Counting the vibrational levels of ⁶⁴Zn⁺–²⁰Ne

Let ρ = r/(3 Å) > 0 be the scaled separation in ⁶⁴Zn⁺–²⁰Ne, and u = 1/ρ. Without rotation, in cm⁻¹,

H = −B d²/dρ² + V, B = 0.123, V = −394u⁴ + 851u⁶ − 3320u⁸ + 4543u¹⁰ − 2442u¹² + 476u¹⁴.

B belongs to the reduced mass 15.23 daltons. V was fitted to counterpoise-corrected CCSD(T) energies in a diffuse triple-zeta basis from 2.4 to 6.4 Å (rms error 0.2% of the depth), so its coefficients are not the true long-range constants. The rounded numbers define H, whose continuum starts at 0.

Bound the number N of negative eigenvalues, and the scattering length of this model. All claims are about this model, not about experiment.

Bounds on the scattering length, and figures marked "at least" or "at most", are rounded outwards (lower ones down, upper ones up).

The substitution ψ(ρ) = ρφ(u) turns ⟨H⟩/B into ∫(φ′² + qφ²)du, where bound states have φ(0) = 0, and

q = V/(Bu⁴) ≈ −3203 + 6919u² − 26990u⁴ + 36930u⁶ − 19850u⁸ + 3870u¹⁰.

The long tail is now a finite well, since q ≥ 0 beyond u ≈ 1.22658. Bargmann's bound is the integral of u|q| over that well, about 2409.64 − 3915.15 + 15319.96 − 23654.59 + 15303.84 − 3740.01 = 1723.69, so N ≤ 1723.

The curve Au⁶ − Cu⁴ is solvable at zero energy, by u·exp(−√(A/B)u²/2) times Laguerre polynomials, and gains a level each time C/√(AB) passes 3, 7, 11, …. It lies under V for A = 360 and C = 650.6, as 256.6 + 491u² − 3320u⁴ + 4543u⁶ − 2442u⁸ + 476u¹⁰ ≥ 0. Then C/√(AB) = 97.77, so N ≤ 24.

By Sturm's oscillation theorem, N is the number of nodes of the solution of φ″ = qφ that decays into the repulsive wall; it need not vanish at u = 0. Enclose q between staircases and integrate from a point beyond which q ≥ 0. The higher staircase, started with φ = 0, raises H and can only lose nodes. The lower one, started with φ′ = 0, can only gain them. On 4 steps of 0.31, with the phase 0.31√(−q) of each step in units of π:

u | q at most | phase | nodes so far | q at least | phase | nodes so far
1.24 to 0.93 | 180 | – | 0 | −2760 | 5.18 | 5
0.93 to 0.62 | −2750 | 5.17 | 5 | −3070 | 5.47 | 11
0.62 to 0.31 | −2630 | 5.06 | 10 | −2840 | 5.26 | 16
0.31 to 0 | −2750 | 5.17 | 15 | −3210 | 5.59 | 21

These staircases give 15 ≤ N ≤ 21. Once the two counts agree, no level crosses zero between the staircases, and the scattering length −3φ′(0)/φ(0) Å lies between theirs. Starting from u = 1.4:

steps | N | scattering length (Å) | time
16 | 18 to 20 | no bound | 50 ms
64 | 19 | [−1110, 0] | 200 ms
256 | 19 | [−275, −75] | 20 ms
1024 | 19 | [−164, −132] | 60 ms
4096 | 19 | [−150.9, −143.9] | 200 ms
16384 | 19 | [−148.3, −146.5] | 900 ms

So ⁶⁴Zn⁺–²⁰Ne has exactly 19 vibrational levels in this model. Bargmann's integral is 90.7 times that, and the solvable curve has 5 too many. The semiclassical count, the integer part of ∫√(−q)du/π + 1/4 = 19.729, is right. Gribakin and Flambaum's estimate of the length is −169.792 tan 19.2288105π = −148.568 Å, which is too low by at least 0.26 Å. Some other isotopes, with 16384 steps:

pair | B | semiclassical | N | scattering length (Å)
⁶⁴Zn⁺–²¹Ne | 0.1185 | 20.10 | 20 | [563, 575]
⁶⁸Zn⁺–²¹Ne | 0.1168 | 20.24 | 20 | [187.0, 189.2]
⁶⁴Zn⁺–²²Ne | 0.1145 | 20.44 | 20 | [34.3, 35.5]
⁶⁶Zn⁺–²²Ne | 0.1136 | 20.52 | 20 | [−10.3, −9.1]

Gaps and ratios use the printed bounds unless stated. Intermediate decimals and uncertified values are each rounded from full precision.